Stark shift of vinyl isothiocyanate at 30 kV/cm

Treat vinyl isothiocyanate (SMILES C=CN=C=S), with the dihedral C–C–N–C near 180°, as a rigid rotor with principal axes a, b and c, ignoring nuclear spin and any torsion or inversion (whose tunnelling can average away a component of a real dipole). Its calculated dipole (B3LYP/def2-SVPD) is 2.59 D along the a axis and 0.5 D along the b axis. With no angular momentum about the field, a state is a function of the field's direction n = (x, y, z) in the frame (a, b, c). In GHz, with its rounded rotational constants, a coupling of 0.5034 per D·kV/cm and L = −i n×∇ on the unit sphere,

H = 60.46 L_x² + 1.496 L_y² + 1.46 L_z² − 39.1x − 7.6y.

Bound its lowest eigenvalue E, and how well 30 kV/cm orients the dipole. All claims are about this model, not about experiment.

Bounds, including derived ones and any figure marked "at least", are rounded outwards (lower ones down, upper ones up), and the field term's minimum is rounded down. Gaps and percentages come from the printed bounds.

The field term alone gives E ≥ −39.8318. To use the kinetic energy, take Barta's bound E ≥ min Hψ/ψ with ψ = exp(k·n). The linear part of this local energy is (2.956k_x − 39.1)x + (61.92k_y − 7.6)y, when k_z = 0, and the rest is −60.46(n×k)_x² − 1.496(n×k)_y² − 1.46(n×k)_z². Cancelling the linear part, with k ≈ (13.2, 0.123, 0), proves E ≥ −263, worse than before. The better choice k = (3.3, 0.107, 0) has

Hψ/ψ ≈ −29.3452x − 0.9746y − 0.0167x² + 1.0311xy − 15.8994y² − 16.9836z².

Add 16.984(x² + y² + z² − 1), which is zero, and complete the squares:

16.97(x + 0.03038y − 0.8648)² + 1.069(y − 0.0388)² + 0.0003535z² − 29.6739.

Done in exact fractions, this gives E ≥ −29.674.

From above, k = (3.6, 0.11, 0) has |⟨n⟩| = coth 2|k| − 1/(2|k|) = 0.8611770, with |k| = 3.601680, and energy (0.8611770/3.601680)(1.478·3.6² + 30.96·0.11² − 39.1·3.6 − 7.6·0.11). Hence E ≤ −29.186.

For a convergent ladder, keep the spherical harmonics up to J, and within the rest replace the field term by its minimum, about −39.8318. That lowers H and leaves only shell J + 1 coupled; higher shells lie above 1.46(J + 2)(J + 3) − 39.8318. At J = 0 the coupled levels solve E = −39.1²/[3(−36.88 − E)] − 7.6²/[3(22.09 − E)], the rest of shell 1 lies at 22.12, and the bound is the least of all these.

J | lower | Ritz (upper) | gap/|E| | time
0 | −48 | 0 | 164% | 6 ms
1 | −43 | −21 | 75% | 6 ms
2 | −36.0 | −27.2 | 30% | 5 ms
3 | −30.3 | −28.8 | 5.1% | 6 ms
4 | −29.253 | −29.163 | 0.31% | 7 ms
5 | −29.2035 | −29.1990 | 0.015% | 8 ms
6 | −29.20155 | −29.20138 | 0.00058% | 10 ms
7 | −29.201491 | −29.201486 | 1.7×10⁻⁵% | 10 ms
8 | −29.201490 | −29.201489 | 3.4×10⁻⁶% | 20 ms

So the exponentials miss E by 1.6% from below and 0.053% from above, and the ladder passes them at J = 4 and J = 5. Second-order perturbation theory, −(39.1²/2.956 + 7.6²/61.92)/3 = −173, is too low by at least 140. Harmonic libration about the field, with quanta 10.78 and 17.03, gives half their sum less 39.8318, or −25.93, too high by at least 3.2. Taken alone, the dipole along a gives [−29.103, −29.102] and the dipole along b gives [−0.31176, −0.31175]; their sum is too low by at least 0.21.

E is concave in the field, and its slope against the relative field is −√(39.1² + 7.6²)⟨cos⟩, for the angle between dipole and field. At 29.7 and 30.3 kV/cm it is at least −28.86298 and −29.54028, against at most −29.20148 midway. So (−28.86298 + 29.20148)/0.01 ≤ √(39.1² + 7.6²)⟨cos⟩ ≤ (−29.20148 + 29.54028)/0.01, and for vinyl isothiocyanate ⟨cos⟩ lies in [0.84982, 0.85058]. The last Ritz state has ⟨n⟩ = (0.861, 0.026, 0), uncertified, for a dipole along (0.982, 0.191, 0). The next eigenvalue of this H, 2.956 above E without a field, lies in [−9.476689, −9.476678] by the last row's matrices, which is 19.7248 to 19.7249 above it.

Gaps and ratios use the printed bounds unless stated. Intermediate decimals and uncertified values are each rounded from full precision, but the libration estimate uses the printed ones. The comparisons with E use the table's best bounds, which are tighter than the worked exponentials'.